Torsional levels of thiobenzaldehyde

Let φ be the S–C–C–C dihedral angle of thiobenzaldehyde (SMILES S=Cc1ccccc1). In cm⁻¹, on 2π-periodic functions,

H = −(d/dφ)F(d/dφ) + V, F = 1.02 + 0.11 cos 2φ,
V = 1189 − 1291 cos 2φ + 102 cos 4φ.

V was fitted to MP2/def2-TZVP energies along a relaxed scan (rms error 5 cm⁻¹), and F to the inverse reduced moment of inertia; the rounded numbers define H. Let E₀ < E₁ < … be the levels whose states are even in φ and have period π. Bound the ground level E₀ and the spacings above it, and find what they prove about the shape of thiobenzaldehyde. All claims are about this model, not about experiment.

Bounds, including derived ones, the tabulated min U and any figure marked "at least" or "at most", are rounded outwards (lower ones down, upper ones up). Percentages come from the printed numbers.

Between 0° and 90°, V peaks at 90° (2582.0). The well at 0° has V = 0.0000 and V″ = 3532.000, so its harmonic quantum is √(2·1.130000·3532.000) = 89.3438 and its harmonic ground level 44.6719.

For any S(φ), Barta's inequality with exp S gives E₀ ≥ min U, where U = V − (FS′)′ − FS′². A cosine series S makes U a polynomial in cos 2φ, whose minimum is checked by Sturm's theorem.

S = 9.8 cos 2φ gives U ≈ 993.078 − 1261.580 cos 2φ + 302.234 cos 4φ + 10.564 cos 6φ, with the minimum 43.679 at 7°.

S = 13.9497 cos 2φ − 1.02158 cos 4φ gives a U with the minima 44.5825 at 0° and 44.5828 at 11°.

S = 15.691409 cos 2φ − 1.721876 cos 4φ + 0.118259 cos 6φ gives a U with the minima 44.604077 at 5° and 44.604103 at 15°.

cosines in S | best min U found | distance to the upper bound 44.604977, relative to the zero-point energy 44.6 | time
1 | 43.67 | 2.1% | 70 ms
2 | 44.582 | 0.052% | 100 ms
3 | 44.60407 | 0.0020% | 200 ms

Excited levels need another argument. Keep cos mφ for even m ≤ M. Within the omitted waves H ≥ 0.91m², and only the first 2 of them couple back, so a finite matrix bounds every level from below. That floor passes E₁ only from m ≈ √(223.6/0.91) = 15.7. The upper ends are Ritz values, and the results after this table use M = 40. Rows that would repeat the one above are left out.

M | E₀ | E₁ | time
8 | [−240, 59] | [75, 445] | 6 ms
16 | [−30, 45] | [45, 231] | 8 ms
24 | [44.604934, 44.604988] | [223.563, 223.643] | 10 ms
32 | [44.604976, 44.604977] | [223.635224, 223.635225] | 10 ms

In this table Barta's bound with 3 cosines is passed at M = 24. The lowest harmonic level, 44.6719, is too high by at least 0.066.

With E₁ in [223.635224, 223.635225], the spacing E₁ − E₀ is 179.03 to 179.04. The same truncation works in the other sectors, where the bounds are subtracted before rounding. Among sin mφ with even m, the lowest level is 89.484 to 89.485 above E₀. Among cos mφ with odd m, the lowest level is at most 1×10⁻⁹ above E₀. Among sin mφ with odd m, the lowest level is 89.484 to 89.485 above E₀. E₀ is about 2537.4 below the lowest peak, at 90°.

Gaps and ratios use the printed bounds unless stated. Intermediate decimals and uncertified values are each rounded from full precision.